Bounds on ground-state correlations in the depleted Kondo model on the triangular necklace at n = 1

Spin-½ electrons move on an infinite one-dimensional lattice with sites A, B and C in each cell. Each site i of kind B or C also has a localized spin ½, labelled i′. Each cell's bonds, with the far end's cell offset in brackets, are of three types:
  α (in triangles): A–B, A–C, with t = 1
  β (in triangles): B–C, with t = 1
  γ (backbone): A–A(1), with t = 0.25
Coordination numbers are 4 for A, and 2 for B and C.

  H = −Σ_bonds t T_ij + Σ_sites J_K S_i·S_i′,

with T_ij = Σ_σ (c†_iσ c_jσ + h.c.), n_i = n_i↑ + n_i↓ and S_i the spin at i. Here J_K = 0 on A; J_K = 0.5 on B and C. There is n = 1 electron per site, and e is the ground-state energy per site. What can be proved about ⟨S(B0)·S(B0′)⟩ and ⟨T(A0,A1)⟩ and about other local means, in any ground state averaged over the translations and point symmetries of H? Sites are named by position, so B1 is site B of cell 1.

Bounds and proved ranges are rounded outwards (lower ends down, upper ends up), and a tiny safety margin can shift even round values. Percentages and ratios come from the printed numbers.

Averaging also over spin rotations changes none of the means bounded here. The state's expectation values (moments) have the given density, and obey four more kinds of constraint. Minimizing and maximizing a mean over all symmetric moments that do so is a semidefinite program, whose dual certifies the range.

Positivity: ⟨O†O⟩ ≥ 0 for every O on one bond, and for all linear combinations of the following. Operators are taken from windows: those of radius 0 and 1, counted in bonds, around the sites A0 B0 C0 A1 B1 hold 5 and 8 sites. The largest supplies c_i; {b_i, S_i′ c_i}. That of radius 0 supplies S_i; {n_i, n_i², S_i S_i′}; c_i c_i; c†_i c_j; c_i c_j; ñ_i c_j; S_i c_j; c†_i c_j c_j; S_i S_j; S_i c_l. Here a pair i, j is a bond; l is two bonds from i; ñ_i = n_i − 1; b_iσ = (2n_i,−σ − 1)c_iσ. Adjoints and all spin components are included, and an index may be primed. These involve 812 moments and give e ≥ −1.1489.

Energy: a ground state lies below every trial state. Uncorrelated sites, filled at random so as to minimize just the on-site terms, have energy −0.25. A Fermi sea among frozen local spins (a net spin of 0.03 per site) gives e ≤ −1.0858. Matrix-product states of bond dimension 16, 40 and 100 give e ≤ −1.1243, −1.1346 and −1.1368. So the moments' energy is held below −1.1368.

Stationarity: ⟨[H, O]⟩ = 0 for every number-conserving O. A search among O of low degree gave 28 independent equations with no new moments, raising the bound to −1.1485. Examples follow. We write d_i = n_i↑ n_i↓, P_ij = c†_i↑ c†_i↓ c_j↓ c_j↑ + h.c., X_ij = Σ_σ (c†_iσ c_jσ + h.c.) n_i,−σ, S_ij = ½ c†_i σ c_j + h.c. (σ being the Pauli matrices) and R_kij = c†_k↑ c†_k↓ (c_i↓ c_j↑ + c_j↓ c_i↑) + h.c.
O = Σ_σ c†_iσ c_jσ − h.c., with i = B0, j = A0, gives after merging equivalent terms
  −2⟨n(A0)⟩ + 2⟨n(B0)⟩ − ⟨T(A0,B0)⟩ + ⟨T(B0,C0)⟩ + 0.5⟨T(B0,A1)⟩ + 0.5⟨S(B0′)·S(A0,B0)⟩ = 0.
From the best trial state's unrounded means these terms are about −1.99956, 2.00022, −0.98755, 0.97378, −0.10097 and 0.11347, with sum −0.00061. Without stationarity, the moments found at the lowest and highest ⟨S(B0)·S(B0′)⟩ make it −0.11 and 0.01.
O = Σ_σ n_i,−σ c†_iσ c_jσ − h.c., with i = A2, j = A1, gives after merging equivalent terms
  ⟨d(A1)⟩ − 0.25⟨n(A1) n(A2)⟩ + ⟨S(A1)·S(A2)⟩ + 0.5⟨P(A1,A2)⟩ + 2⟨X(A1,B2)⟩ + 0.25⟨X(A0,A2)⟩ − ⟨n(A2) T(A1,B2)⟩ + 4⟨S(A2)·S(A1,B2)⟩ + 2⟨R(A2,A1,B2)⟩ − 0.125⟨n(A2) T(A1,A3)⟩ + 0.5⟨S(A2)·S(A1,A3)⟩ + 0.25⟨R(A2,A1,A3)⟩ = 0.
From the best trial state's unrounded means these terms are about 0.249, −0.237, −0.035, 0.022, −0.200, 0.014, 0.350, −0.461, 0.312, −0.002, −0.035 and 0.023, which cancel to three decimals.

Stability: the state is a ground state of H − μN for some chemical potential μ, so ⟨O†[H − μN, O]⟩ ≥ 0. This is imposed for linear combinations of one-site operators from the window of radius 0. Since μ is unknown, they have to conserve N. For Hermitian O it is the sum rule ⟨[O, [H, O]]⟩ ≥ 0:
  O = n(B0) gives ⟨T(A0,B0)⟩ + ⟨T(B0,C0)⟩ ≥ 0;
  O = d(B0) gives ⟨X(B0,A0)⟩ + ⟨X(B0,C0)⟩ ≥ 0;
  O = Sᶻ(B0) gives 0.25⟨T(A0,B0)⟩ − (1/3)⟨S(B0)·S(B0′)⟩ + 0.25⟨T(B0,C0)⟩ ≥ 0.

The table has the proved ranges as constraints are added, and then as some are weakened again.
constraints | ⟨S(B0)·S(B0′)⟩ | ⟨T(A0,A1)⟩ | seconds
single bonds and energy | −0.650 to 0.222 | −2.000 to 2.000 | 0.2
positivity and energy | −0.393 to −0.192 | 0.406 to 1.019 | 4
+ stationarity | −0.339 to −0.220 | 0.486 to 0.945 | 4
+ stability | −0.339 to −0.220 | 0.486 to 0.945 | 3
all four, with the mean-field ceiling −1.0858 | −0.371 to −0.034 | −0.001 to 1.078 | 3
no energy ceiling | −0.498 to 0.001 | −0.001 to 1.383 | 3
no energy ceiling and no stability | −0.523 to 0.250 | −1.415 to 1.415 | 2
For ⟨S(B0)·S(B0′)⟩, stationarity narrows the range by 41%. With no ceiling it is 4.2 times as wide, and there stability cuts 35% of the range. For ⟨T(A0,A1)⟩, stationarity narrows the range by 25%. With no ceiling it is 3.0 times as wide, and there stability cuts 51% of the range.

With all constraints, the proved ranges are these, beside uncertified values.
mean | bonds apart | proved range | best trial state | mean field
⟨n(A0)⟩ | 0 | 0.886 to 1.135 | 1.000 | 1.208
⟨n(B0)⟩ | 0 | 0.932 to 1.057 | 1.000 | 0.896
⟨d(B0)⟩ | 0 | 0.181 to 0.235 | 0.203 | 0.186
⟨d(A0)⟩ | 0 | 0.185 to 0.339 | 0.249 | 0.365
⟨T(A0,A1)⟩ | 1 | 0.486 to 0.945 | 0.616 | 0.858
⟨T(B0,C0)⟩ | 1 | 0.746 to 1.305 | 0.974 | 1.506
⟨T(A0,B0)⟩ | 1 | 0.823 to 1.103 | 0.988 | 0.738
⟨T(A0,B1)⟩ | 2 | −0.380 to −0.133 | −0.202 | −0.362
⟨S(B0)·S(B0′)⟩ | 0 | −0.339 to −0.220 | −0.308 | −0.061
⟨S(B0)·S(C0)⟩ | 1 | −0.187 to −0.020 | −0.087 | −0.227
⟨S(A0)·S(B0)⟩ | 1 | −0.126 to −0.042 | −0.087 | −0.048
⟨S(A0)·S(A1)⟩ | 1 | −0.165 to 0.031 | −0.035 | −0.069
⟨S(B0′)·S(C0′)⟩ | 1 | −0.522 to 0.151 | −0.257 | −0.243
⟨n(B0) n(C0)⟩ | 1 | 0.636 to 0.996 | 0.853 | 0.519
⟨n(A0) n(B0)⟩ | 1 | 0.731 to 0.988 | 0.853 | 1.003
⟨n(A0) n(A1)⟩ | 1 | 0.651 to 1.290 | 0.949 | 1.367

The sign of the spin correlation is antiferromagnetic for ⟨S(B0)·S(B0′)⟩, ⟨S(B0)·S(C0)⟩ and ⟨S(A0)·S(B0)⟩, and left open for ⟨S(A0)·S(A1)⟩ and ⟨S(B0′)·S(C0′)⟩. The ranges exclude the mean-field value of 10 of these means. The energy itself is known to 1.3% of the 0.8868 gained over the uncorrelated sites: −1.1485 ≤ e ≤ −1.1368.